Glauber dynamics of the Ising model with mixed couplings in a field on the anisotropic honeycomb lattice

Every site of the anisotropic honeycomb lattice (each site has 2 zigzag bonds and 1 vertical bond) has a spin + or −. A configuration's weight has a factor 2/5 per zigzag bond with equal spins, 2 per vertical bond with equal spins and 3 per +. At rate 1 each site is redrawn given the rest. Bound the generator's least nonzero decay rate Δ, for all large periodic systems whose sides are multiples of 6 cells.

All bounds and ranges are rounded outwards (lower limits down, upper ones up). The percentage width comes from the printed bounds.

Dobrushin's bound. A one-site difference between two coupled copies heals at rate 1. It spreads to a neighbour no faster than its influence, the total variation by which it changes that neighbour's law. So Δ ≥ 1 − Σ influence. Throughout, outside neighbours are treated as independent, even if shared or adjacent, which only adds cases. A site's law, as one neighbour (the partner) changes, with one row for each value of its odds:
other neighbours | odds +:− without the partner | P(+) if the partner is +, − | influence
zigzag bond:
zigzag +, vertical + | 12:5 | 24/49, 6/7 | 18/49
zigzag +, vertical − | 3:5 | 6/31, 3/5 | 63/155
zigzag −, vertical + | 15:1 | 6/7, 75/77 | 9/77
zigzag −, vertical − | 15:4 | 3/5, 75/83 | 126/415
vertical bond:
zigzag ++ | 12:25 | 24/49, 6/31 | 450/1519
zigzag +− | 3:1 | 6/7, 3/5 | 9/35
zigzag −− | 75:4 | 75/77, 75/83 | 450/6391
With the largest influences rounded up, 1 − (2·63/155 + 1·0.2963) is about −0.11, so it fails.

Pairs. Minus the generator is a sum H of projectors hₓ = 1 − (conditional average over site x), which commute unless adjacent, so H² ≥ H + Σ{h,h′} over bonds. Also {h,h′} ≥ −c(h + h′), with c the two sites' maximal correlation given the rest. The largest distinct values:
bond | their odds without each other | joint weights | c²
zigzag | 3:5, 3:5 | [[18,75], [75,50]] | 4725²/(93·125·93·125) = 3969/24025
vertical | 12:25, 12:25 | [[144,150], [150,625]] | 67500²/(294·775·294·775) = 0.08776
So the largest c on each bond equals the largest influence, and this gains nothing on Dobrushin.

The coefficient of h may depend on the other sites, which h leaves alone. An exact check shows {h,h′} + ah + a′h′ ≥ 0 with these a, listed by the site's odds without its partner, for partner +, −:
zigzag bond: 12:5 → 0.31, 0.565; 15:1 → 0.114, 0.244; 15:4 → 0.278, 0.485; 3:5 → 0.336, 0.441
vertical bond: 12:25 → 0.329, 0.278; 75:4 → 0.462, −0.02; 3:1 → 0.271, 0.23
Over its bonds, a site's a add up to 2·0.31 + 0.329 = 0.949 amid zigzag ++, vertical +; 2·0.336 + 0.278 = 0.95 amid zigzag ++, vertical −; 0.565 + 0.114 + 0.271 = 0.95 amid zigzag +−, vertical +; 0.278 + 0.441 + 0.23 = 0.949 amid zigzag +−, vertical −; 2·0.244 + 0.462 = 0.95 amid zigzag −−, vertical +; 2·0.485 − 0.02 = 0.95 amid zigzag −−, vertical −. The largest possible sum is 0.95, so Δ ≥ 0.05.

Clusters. A semidefinite program shares the products in H² among the bonds and the connected sets of k sites, so that each set's Σb{h,h′} + Σah is ≥ 0 for every boundary. Then Δ ≥ 1 − Σa, summed over the sets that contain a site.
k | shapes | boundary cases | Δ ≥ (each a constant) | Δ ≥ (each a depends on the neighbours) | unknowns in the latter | seconds
2 | 2 | 16 | fails (≈ −0.11) | 0.0519 | 14 | 0.04
3 | 2 | 60 | fails (≈ −0.036) | 0.0880 | 55 | 0.2
4 | 5 | 187 | 0.0358 | 0.114 | 132 | 3
5 | 8 | 698 | 0.0535 | 0.120 | 345 | 73
Without the positive products of non-neighbours, k = 5 gives 0.0805.

Upper bound. Δ ≤ ⟨H²⟩/⟨H⟩ for any test function. Take Σεₓuₓ, with u = 1, −1 on +, − and ε changing sign across zigzag bonds only. With dₓ = hₓuₓ, the ratio is 1 + 2Σ_bonds Re(ε*ε′)⟨dd′⟩/Σ_sites |ε|²⟨d²⟩. Each average lies between its extremes over all boundary conditions of a surrounding patch:
patch | ⟨d²⟩ | ⟨dd′⟩ zigzag | ⟨dd′⟩ vertical | Δ ≤
6 sites (0.01 s) | 0.356 to 0.853 | 0.097 to 0.273 | −0.215 to −0.053 | 0.711
10 sites (0.01 s) | 0.441 to 0.792 | 0.12 to 0.254 | −0.208 to −0.066 | 0.614
14 sites (0.03 s) | 0.482 to 0.723 | 0.148 to 0.234 | −0.2 to −0.093 | 0.462
20 sites (0.9 s) | 0.533 to 0.706 | 0.154 to 0.215 | −0.193 to −0.111 | 0.407
Per cell, the last is 1 + (−4·0.154 − 2·0.111)/(2·0.706). So 0.120 ≤ Δ ≤ 0.407, a width of 71% of the upper bound.